A spin glass with local fields on the triangular lattice, repeating every 16 sites

The infinite triangular lattice consists of the integer points (x, y), with metric R² = x² + xy + y². Spins σ = ±1 have H = −Σ J σσ′ − Σ η σ, with bonds on the pairs at R² = 1. The couplings have periods (4,0) and (0,4). Counting x from 0 along each row, the rows y = 0 to 3 of a cell are abcd, efgh, ijkl, mnop. Two letters name a bond, which may cross into the next cell. Unless listed, J = 1 and η = 0.

Sample 1: J = −1 on am, cg, gj, hl; η = −1 on j; η = 1 on h.
Sample 2: J = −1 on am, bo, cd, dp, fi, jn; η = −1 on m; η = 1 on o.
Sample 3: J = −1 on ah, ef, im, jk, lp; η = −1 on g, j; η = 1 on b, k, n; η = −2 on d; η = 2 on c, i.
Sample 4: J = −1 on an, bf, cd, co, dg, hk, ij, lo; η = −1 on j; η = 1 on b, p; η = −2 on i; η = 2 on o.

Bound each sample's ground-state energy per cell, E₀, over all configurations of the infinite lattice.

Per cell, E = −S + 2W, where S is the sum of the strengths |J| and |η|, and W is that sum over the broken (positive) terms. A loop with a negative product of J, or a path [a…b] with a negative product of J and its two end fields, must break one of these terms. If such loops and paths are weighted so that those through each term add to at most its strength, their total weight is at most W. Those tried here repeat no letter, paths have at most 6 terms, and loops must close in the infinite lattice.

Sample 1 has S = 50. Its shortest candidates have 3 terms (adm, amn, cdg, cfg, ehl, fgj, gjk, hkl), and the best weights give W ≥ 4. Breaking am, cg, gj, hl in every cell would pay for these, but gives [hkj] no break. Allowing up to 4 terms (23 candidates) gives 5.
The certificate puts weight 1 on adm, cdg, ehl, fgj, [hkj]. So E₀ ≥ −50 + 2·5 = −40.
Setting σ = +1 on the whole cell breaks am, cg, gj, hl, j (a single letter is a field), so W = 5 and E₀ = −40. The shortest loops and paths proved 80% of W.

Sample 2 has S = 50. Its shortest candidates have 3 terms (adm, amn, bco, bno, cdg, dmp, efi, fij, jkn, jmn), and the best weights give W ≥ 6. Breaking an, bo, cd, dm, fi, jn in every cell would pay for these, but gives abnm no break. Allowing up to 4 terms (30 candidates) gives 7.
The certificate puts weight 1 on amn, bno, cdg, efi, jkn, dmip, [mpo]. So E₀ ≥ −50 + 2·7 = −36.
Setting σ = +1 on the whole cell breaks am, bo, cd, dp, fi, jn, m, so W = 7 and E₀ = −36. The shortest loops and paths proved 86% of W.

Sample 3 has S = 59. Its shortest candidates have 3 terms ([cd], [cg], [gk], [ij], [jn], adh, aeh, bef, efi, gjk, ijm, ilp, imp, jkn, lop), and the best weights give W ≥ 8. Breaking ah, cd, ef, im, jk, lp, g, j in every cell would pay for these, but gives [bad] no break. Allowing up to 4 terms (63 candidates) gives 9.
The certificate puts weight 1 on aeh, efi, imp, jkn, lop, [cg], [cd], [ij], [dan]. So E₀ ≥ −59 + 2·9 = −41.
Setting σ = +1 on the whole cell breaks ah, ef, im, jk, lp, d, g, j, so W = 9 and E₀ = −41. The shortest loops and paths proved 89% of W.

Sample 4 has S = 55. Its shortest candidates have 3 terms ([ij], [ip], abn, amn, bcf, bco, bef, cdp, cop, dgh, fij, ghk, hkl, ijm, klo, lop), and the best weights give W ≥ 9. Breaking an, bc, be, cp, dg, hk, ij, ip, lo in every cell would pay for these, but gives abfe no break. Allowing up to 4 terms (47 candidates) gives 11.
The certificate puts weight 1 on amn, bco, cdp, dgh, fij, hkl, lop, [ip], abfe, [bei], [jko]. So E₀ ≥ −55 + 2·11 = −33.
Setting σ = +1 on the whole cell breaks an, bf, cd, co, dg, hk, ij, lo, i, j, so W = 11 and E₀ = −33. The shortest loops and paths proved 82% of W. A ground state can break terms with spare strength only at zero density, and here these are ad, ah, bn, cf, cg, dm, eh, el, fg, gj, gk, il, im, jm, jn, kn, mp, no, o.

All this took 0.2 s, with the cell's loops and paths already listed.